Closed-walk bounds for the Kitaev model on a 3/8-depleted square lattice, K = (3, 3, 1)

Spins 1/2, with their three Pauli matrices Γ, sit on an infinite square lattice with 3/8 of its sites removed. Its 2D cell has five sites (A1, A2, B1, B2, C), and A2(1,0) is A2 shifted by (1,0) cells. Each cell's six bonds form three symmetry classes:
class 1, K₁ = 3: A1–A2, A1–A2(1,0) (making chains)
class 2, K₂ = 3: B1–C, B2–C(0,−1) (making three-site paths)
class 3, K₃ = 1: A1–B2, A2–B1 (making dimers)
A site uses a different Γ for each of its bonds in H = Σ K ΓᵢΓⱼ. Bound the ground-state energy per site, e, without assuming a flux sector.

Bounds are rounded outwards (lower ones down, upper ones up). Gaps come from the printed bounds.

Kitaev's mapping turns H into free Majorana fermions with conserved bond signs uᵢⱼ = −uⱼᵢ = ±1. For the best signs, e = −⟨|ε|⟩/2, averaged over the eigenvalues ε of Mᵢⱼ = iKuᵢⱼ. Row sums show |ε| ≤ 7. The moments μₙ = ⟨εⁿ⟩ count closed walks, and odd loops cancel against their reverses. Let w₁, w₂ be the mean product of iu around these loops, from −1 (π flux) to 1:
w₁: A1–A2–B1–C–B2(0,1)–A1(0,1)–A2(1,1)–A1(1,1)–B2(1,1)–C(1,0)–B1(1,0)–A2(1,0), one dodecagon a cell
w₂: A1–A2–B1–C–B2(0,1)–A1(0,1)–A2(1,1)–A1(1,1)–A2(2,1)–A1(2,1)–B2(2,1)–C(2,0)–B1(2,0)–A2(2,0)–A1(1,0)–A2(1,0), one 16-site loop a cell
With ΣK² = 19 at A1, 10 at B1 and 18 at C,
  μ₂ = 76/5
  μ₄ = 368
  μ₆ = 10196
  μ₈ = 1556896/5
  μ₁₀ = 50921896/5
  μ₁₂ = 1743296152/5 + (157464/5)w₁
  μ₁₄ = 12294033308 + (20942712/5)w₁
  μ₁₆ = 2209482976576/5 + (1712578464/5)w₁ + (17006112/5)w₂

Cauchy–Schwarz gives e ≥ −√μ₂/2 ≥ −1.9494. An even polynomial that touches t = |ε| from above at 5/2 and 11/2 uses more:
  940775 + 242124t² − 5552t⁴ + 64t⁶ − 901120t = (2t − 5)²(2t − 11)²(311 + 64t + 4t²) ≥ 0.
Averaging gives 901120⟨|ε|⟩ ≤ 16152339/5 for any flux. So e ≥ −16152339/9011200 > −1.7925.

For a trial sector, take u = 1 along each bond as listed, but −1 on A1(0,1)–A2(0,1), repeated by (1,2) and (1,0). Then w₁ = −1 and w₂ = 1, and this sector has μ₄ = 368 and μ₆ = 10196. Hölder's inequality gives e ≤ −√(μ₂³/μ₄)/2 ≤ −1.5445, and polynomials under |ε| of degree 8, 12, 16, 20 and 60 give −1.6322, −1.6512, −1.6610, −1.6662 and −1.6822. An uncertified band sum is −1.6875.

Any even polynomial above |ε| on [0, 7] bounds e from below once every loop is given its worst flux. A linear program picks one of each degree, and Sturm's theorem checks it. The last two columns describe the uncertified optimum, and like the gap they use the loop relations.
degree | loop types | e ≥ | with loop relations | relative gap to −1.6822 | touches at t | w₁, w₂
2 | 0 | −1.9494 | −1.9494 | 16% | 3.9 | –
4 | 0 | −1.8654 | −1.8654 | 11% | 3.3, 7.0 | –
6 | 0 | −1.7902 | −1.7902 | 6.4% | 2.2, 5.3 | –
8 | 0 | −1.7653 | −1.7653 | 4.9% | 1.8, 5.0, 7.0 | –
10 | 0 | −1.7279 | −1.7279 | 2.7% | 1.1, 4.3, 6.0 | –
12 | 1 | −1.7221 | −1.7221 | 2.4% | 1.0, 4.2, 5.9, 7.0 | −1
14 | 1 | −1.7127 | −1.7127 | 1.8% | 0.8, 3.8, 4.8, 6.1 | −1
16 | 2 | −1.7098 | −1.7096 | 1.6% | 0.7, 3.5, 4.6, 6.0, 7.0 | −1, 1
18 | 2 | −1.7036 | −1.7029 | 1.2% | 0.6, 2.9, 4.3, 5.5, 6.1 | −0.11, −0.77
20 | 3 | −1.7022 | −1.7013 | 1.1% | 0.6, 2.7, 4.2, 5.4, 6.1, 7.0 | −1, 1
Two loops of type 1 merge into one of type 2, whose sign is their product. That relation requires −2w₁ − w₂ ≤ 1. Without the relations, the optimum at degree 16 has w₁ = −1 and w₂ = −1, which makes the left side 3.

The best lower bound is the table's entry for degree 20 with loop relations, from a separate polynomial that isn't printed. So −1.7013 ≤ e ≤ −1.6822. The 0.0191 between the bounds is too wide for this energy argument to fix the sign of w₁ or w₂.